Sharing out the kinetic energy in H₇⁶⁺ as a piece of the diamond lattice

Nuclei 1–7, each of charge 1, are fixed at (0,0,1), (0,4,1), (1,1,2), (1,3,0), (2,2,1), (3,3,2) and (4,4,1), in units of 1/√3. An electron in ℝ³, at distances r₁, …, r₇ from them, has H = −½Δ − 1/r₁ − … − 1/r₇ in atomic units. How well do fragments of fewer than 7 nuclei bound its ground energy E from below?

Bounds are rounded outwards (lower ones down, upper ones up). Gaps, and the percentages of them closed, come from the printed bounds.

The point group Cs makes the sites within {1,7} and {3,6} equivalent. The distances are
site | to 1 | to 2 | to 3 | to 4 | to 5 | to 6 | to 7
1 | 0 | 2.31 | 1 | 1.91 | 1.63 | 2.52 | 3.27
2 | 2.31 | 0 | 1.91 | 1 | 1.63 | 1.91 | 2.31
3 | 1 | 1.91 | 0 | 1.63 | 1 | 1.63 | 2.52
4 | 1.91 | 1 | 1.63 | 0 | 1 | 1.63 | 1.91
5 | 1.63 | 1.63 | 1 | 1 | 0 | 1 | 1.63

If H is an average of Hamiltonians with charges on fewer sites, E is at least the average of their ground energies, since H's ground state is a trial state for each of these fragments. If each fragment's weight is shared among its images under Cs, it's enough to match the total charges 2 on {1,7}, 1 on {2}, 2 on {3,6}, 1 on {4} and 1 on {5}. Single atoms do best with charge 7 each and the weights 2/7, 1/7, 2/7, 1/7 and 1/7, which gives E ≥ −24.5. For more sites, a search with linear programs picks weights, and charges in steps of 0.5. Beyond pairs it skips some sets of sites, favouring the most spread out. Pairs are certified in spheroidal coordinates, larger fragments by Birman–Schwinger.

With nearest-neighbour pairs:
−½Δ − 4/r₁ − 3/r₃ (sites 1 apart) ≥ −11.16, weight 1/2
−½Δ − 4/r₂ − 3/r₄ (sites 1 apart) ≥ −11.16, weight 1/4
−½Δ − 3/r₃ − 4/r₅ (sites 1 apart) ≥ −11.16, weight 1/6
−½Δ − 3/r₄ − 4/r₅ (sites 1 apart) ≥ −11.16, weight 1/12
The charges add up: (1/2)(4) = 2 on {1,7}; (1/4)(4) = 1 on {2}; (1/2)(3) + (1/6)(3) = 2 on {3,6}; (1/4)(3) + (1/12)(3) = 1 on {4}; (1/6)(4) + (1/12)(4) = 1 on {5}. So E ≥ −(1/2)(11.16) − (1/4)(11.16) − (1/6)(11.16) − (1/12)(11.16) ≥ −11.16.

With all pairs:
−½Δ − 3.5/r₁ − 3.5/r₄ (sites 1.91 apart) ≥ −8.04, weight 1/7
−½Δ − 3.5/r₁ − 3.5/r₆ (sites 2.52 apart) ≥ −7.54, weight 3/7
−½Δ − 3.5/r₂ − 3.5/r₅ (sites 1.63 apart) ≥ −8.45, weight 2/7
−½Δ − 3.5/r₃ − 3.5/r₄ (sites 1.63 apart) ≥ −8.45, weight 1/7
The charges add up: (1/7)(3.5) + (3/7)(3.5) = 2 on {1,7}; (2/7)(3.5) = 1 on {2}; (3/7)(3.5) + (1/7)(3.5) = 2 on {3,6}; (1/7)(3.5) + (1/7)(3.5) = 1 on {4}; (2/7)(3.5) = 1 on {5}. So E ≥ −(1/7)(8.04) − (3/7)(7.54) − (2/7)(8.45) − (1/7)(8.45) ≥ −8.01.

With triples:
−½Δ − 2.5/r₁ − 2.5/r₂ − 2.5/r₅ (sites 2.31, 1.63, 1.63 apart) ≥ −6.45, weight 2/7
−½Δ − 2/r₁ − 2/r₂ − 2/r₆ (sites 2.31, 2.52, 1.91 apart) ≥ −4.17, weight 1/7
−½Δ − 2/r₁ − 2/r₄ − 2/r₆ (sites 1.91, 2.52, 1.63 apart) ≥ −4.52, weight 1/7
−½Δ − 2.5/r₁ − 2/r₅ − 2.5/r₇ (sites 1.63, 3.27, 1.63 apart) ≥ −5.42, weight 1/7
−½Δ − 2.5/r₃ − 2.5/r₄ − 2.5/r₆ (sites 1.63, 1.63, 1.63 apart) ≥ −6.78, weight 2/7
The charges add up: (2/7)(2.5) + (1/7)(2) + (1/7)(2) + (1/7)(5) = 2 on {1,7}; (2/7)(2.5) + (1/7)(2) = 1 on {2}; (1/7)(2) + (1/7)(2) + (2/7)(5) = 2 on {3,6}; (1/7)(2) + (2/7)(2.5) = 1 on {4}; (2/7)(2.5) + (1/7)(2) = 1 on {5}. So E ≥ −(2/7)(6.45) − (1/7)(4.17) − (1/7)(4.52) − (1/7)(5.42) − (2/7)(6.78) ≥ −5.80.

With quadruples:
−½Δ − 2/r₁ − 2/r₂ − 1.5/r₅ − 1.5/r₆ (sites 2.31, 1.63, 2.52, 1.63, 1.91, 1 apart) ≥ −5.24, weight 1/2
−½Δ − 1/r₁ − 1.5/r₃ − 2/r₄ − 2/r₆ (sites 1, 1.91, 2.52, 1.63, 1.63, 1.63 apart) ≥ −5.13, weight 2/7
−½Δ − 1.5/r₁ − 1.5/r₃ − 2/r₄ − 2/r₆ ≥ −5.47, weight 1/14
−½Δ − 2/r₁ − 2/r₄ − 1.5/r₅ − 2/r₇ (sites 1.91, 1.63, 3.27, 1, 1.91, 1.63 apart) ≥ −5.96, weight 1/14
−½Δ − 2/r₁ − 2/r₄ − 2/r₅ − 2.5/r₇ ≥ −7.10, weight 1/14
The charges add up: (1/2)(2) + (2/7)(1) + (1/14)(1.5) + (1/14)(4) + (1/14)(4.5) = 2 on {1,7}; (1/2)(2) = 1 on {2}; (1/2)(1.5) + (2/7)(3.5) + (1/14)(3.5) = 2 on {3,6}; (2/7)(2) + (1/14)(2) + (1/14)(2) + (1/14)(2) = 1 on {4}; (1/2)(1.5) + (1/14)(1.5) + (1/14)(2) = 1 on {5}. So E ≥ −(1/2)(5.24) − (2/7)(5.13) − (1/14)(5.47) − (1/14)(5.96) − (1/14)(7.10) ≥ −5.41.

All 7 nuclei together, with 9 Sturmian shells each, give −5.1191 ≤ E ≤ −5.1096 in 1.3 s. Gaps are measured from −5.1096.
fragments | site sets tried | lower | gap/(−E) | previous gap closed | added time
atoms | 5 | −24.5 | 379% | – | –
nearest-neighbour pairs | 4 | −11.16 | 118% | 69% | 0.2 s
all pairs | 13 | −8.01 | 57% | 52% | 0.5 s
triples | 10 | −5.80 | 14% | 76% | 10 s
quadruples | 10 | −5.41 | 5.9% | 56% | 35 s

By weight, the chosen pairs are 2.05 apart, against 1.73 over all 21 pairs. Searching again without one pair and its equivalents takes −8.01 to −8.15 for {2,5}, −8.10 for {1,6}, −8.08 for {3,4} and −8.02 for {1,4}. The pair bound lets each fragment choose its own state, with these uncertified moments:
state | ⟨−½Δ⟩ | ⟨1/r⟩ at 1,7 | ⟨1/r⟩ at 2 | ⟨1/r⟩ at 3,6 | ⟨1/r⟩ at 4 | ⟨1/r⟩ at 5
{1,4}, charges 3.5, 3.5 | 5.77 | 1.97 | – | – | 1.97 | –
{1,6}, charges 3.5, 3.5 | 6.03 | 1.94 | – | 1.94 | – | –
{2,5}, charges 3.5, 3.5 | 5.55 | – | 2.00 | – | – | 2.00
{3,4}, charges 3.5, 3.5 | 5.55 | – | – | 2.00 | 2.00 | –
all 7 | 1.3 | 0.624 | 0.742 | 0.962 | 1.07 | 1.41
On average they pay 5.79 of kinetic energy for 13.8 of attraction, where the real state pays 1.3 for 6.4.

The nuclei repel by at least 13.73, so the −11.16 from nearest-neighbour pairs, unlike the atoms' bound, puts this geometry above −0.5, the energy of hydrogen and 6 distant bare nuclei.